Concavity in a coupling for the quantum dimer model on an open ladder of four rungs

The bonds ⟨ij⟩ are 1–2, 1–3, 2–4, 3–4, 3–5, 4–6, 5–6, 5–7, 6–8, 7–8. The states are the coverings of all sites by disjoint bonds. Each way of re-pairing two dimers has amplitude −t, and adds v to the energy of the covering that allows it. Bound the lowest eigenvalue E(v) over the whole range given, and at its midpoint the ground-state mean O of dH/dv, which is the number of possible re-pairings.
  (a) t = 1; 1 ≤ v ≤ 3
  (b) t = 1; 3 ≤ v ≤ 7
  (c) t = 1; −2 ≤ v ≤ 0
  (d) t = 1; −5 ≤ v ≤ −1

Bounds are rounded outwards (lower ones down, upper ones up). Percentages come from the rounded numbers as printed.

(a) No off-diagonal element is positive, so by Perron–Frobenius some ground state is nonnegative and has every symmetry. Up to the site permutations (1 2)(3 4)(5 6)(7 8) and (1 7)(2 8)(3 5)(4 6), the amplitudes (with their weights) are ψ₁ on [1–2 3–4 5–6 7–8] (1), ψ₂ on [1–2 3–4 5–7 6–8] (2), ψ₃ on [1–2 3–5 4–6 7–8] (1), ψ₄ on [1–3 2–4 5–7 6–8] (1). The weight w counts the configurations that share an amplitude. H is symmetric for the squared norm Σ wψ², and ⟨H⟩ = Σ wψ(Hψ)/Σ wψ². On the amplitudes, H acts as
  (Hψ)₁ = 3vψ₁ − 2ψ₂ − ψ₃
  (Hψ)₂ = −ψ₁ + 2vψ₂ − ψ₄
  (Hψ)₃ = −ψ₁ + vψ₃
  (Hψ)₄ = −2ψ₂ + 2vψ₄

For any positive ψ, the lowest level is a weighted average of the entry-by-entry ratios Hψ/ψ, as the overlap of ψ with that nonnegative ground state shows. So the least ratio is a lower bound (Barta). Barta's bound at the two ends:
  at v = 1, ψ = (1, 1, 1, 1) gives Hψ = (0, 0, 0, 0) and E ≥ 0
  at v = 3, ψ = (7, 3, 37, 2) gives Hψ = (20, 9, 104, 6) and E ≥ 104/37 ≥ 2.81
A minimum of linear functions is concave, so in between E lies above the chord through these bounds: E ≥ −1.405 + 1.405v.

The trial state (3, 2, 9, 2) gives
  E ≤ [−39 − 20 − 27 − 8 + (27 + 16 + 81 + 8)v]/(9 + 8 + 81 + 4) = (−94 + 132v)/102,
so 1.405 ≤ E(2) ≤ 1.67. The midpoint's ground state is a trial state at both ends, so E(midpoint ± s) ≤ E(midpoint) ± sO. Thus (2.81 − 1.67) ≤ O ≤ (1.67), or 1.140 ≤ O ≤ 1.670. Numerically (uncertified) E(2) ≈ 1.665 and O ≈ 1.292, so the range is 41% of |O|.

(b) Now
  (Hψ)₁ = 3vψ₁ − 2ψ₂ − ψ₃
  (Hψ)₂ = −ψ₁ + 2vψ₂ − ψ₄
  (Hψ)₃ = −ψ₁ + vψ₃
  (Hψ)₄ = −2ψ₂ + 2vψ₄

Barta's bound at the two ends:
  at v = 3, ψ = (7, 3, 37, 2) gives Hψ = (20, 9, 104, 6) and E ≥ 104/37 ≥ 2.81
  at v = 7, ψ = (4, 1, 54, 1) gives Hψ = (28, 9, 374, 12) and E ≥ 187/27 ≥ 6.92
The chord gives E ≥ −0.2725 + 1.0275v.

The trial state (1, 0, 10, 0) gives
  E ≤ [−10 − 10 + (3 + 100)v]/(1 + 100) = (−20 + 103v)/101,
so 4.865 ≤ E(5) ≤ 4.91. The ends then give (6.92 − 4.91)/2 ≤ O ≤ (4.91 − 2.81)/2, or 1.005 ≤ O ≤ 1.050. Numerically E(5) ≈ 4.897 and O ≈ 1.022, so the range is 4.4% of |O|.

(c) Now
  (Hψ)₁ = 3vψ₁ − 2ψ₂ − ψ₃
  (Hψ)₂ = −ψ₁ + 2vψ₂ − ψ₄
  (Hψ)₃ = −ψ₁ + vψ₃
  (Hψ)₄ = −2ψ₂ + 2vψ₄

Barta's bound at the two ends:
  at v = −2, ψ = (50, 21, 10, 14) gives Hψ = (−352, −148, −70, −98) and E ≥ −148/21 ≥ −7.05
  at v = 0, ψ = (36, 30, 17, 28) gives Hψ = (−77, −64, −36, −60) and E ≥ −15/7 ≥ −2.15
The chord gives E ≥ −2.15 + 2.45v.

The trial state (10, 6, 3, 5) gives
  E ≤ [−150 − 180 − 30 − 60 + (300 + 144 + 9 + 50)v]/(100 + 72 + 9 + 25) = (−420 + 503v)/206,
so −4.600 ≤ E(−1) ≤ −4.48. The ends then give (−2.15 + 4.48) ≤ O ≤ (−4.48 + 7.05), or 2.330 ≤ O ≤ 2.570. Numerically E(−1) ≈ −4.481 and O ≈ 2.453, so the range is 9.8% of |O|.

(d) Now
  (Hψ)₁ = 3vψ₁ − 2ψ₂ − ψ₃
  (Hψ)₂ = −ψ₁ + 2vψ₂ − ψ₄
  (Hψ)₃ = −ψ₁ + vψ₃
  (Hψ)₄ = −2ψ₂ + 2vψ₄

Barta's bound at the two ends:
  at v = −5, ψ = (10, 2, 1, 1) gives Hψ = (−155, −31, −15, −14) and E ≥ −31/2 = −15.5
  at v = −1, ψ = (52, 31, 15, 25) gives Hψ = (−233, −139, −67, −112) and E ≥ −139/31 ≥ −4.49
The chord gives E ≥ −1.7375 + 2.7525v.

The trial state (13, 4, 2, 2) gives
  E ≤ [−130 − 120 − 26 − 16 + (507 + 64 + 4 + 8)v]/(169 + 32 + 4 + 4) = (−292 + 583v)/209,
so −9.995 ≤ E(−3) ≤ −9.76. The ends then give (−4.49 + 9.76)/2 ≤ O ≤ (−9.76 + 15.5)/2, or 2.635 ≤ O ≤ 2.870. Numerically E(−3) ≈ −9.766 and O ≈ 2.789, so the range is 8.4% of |O|.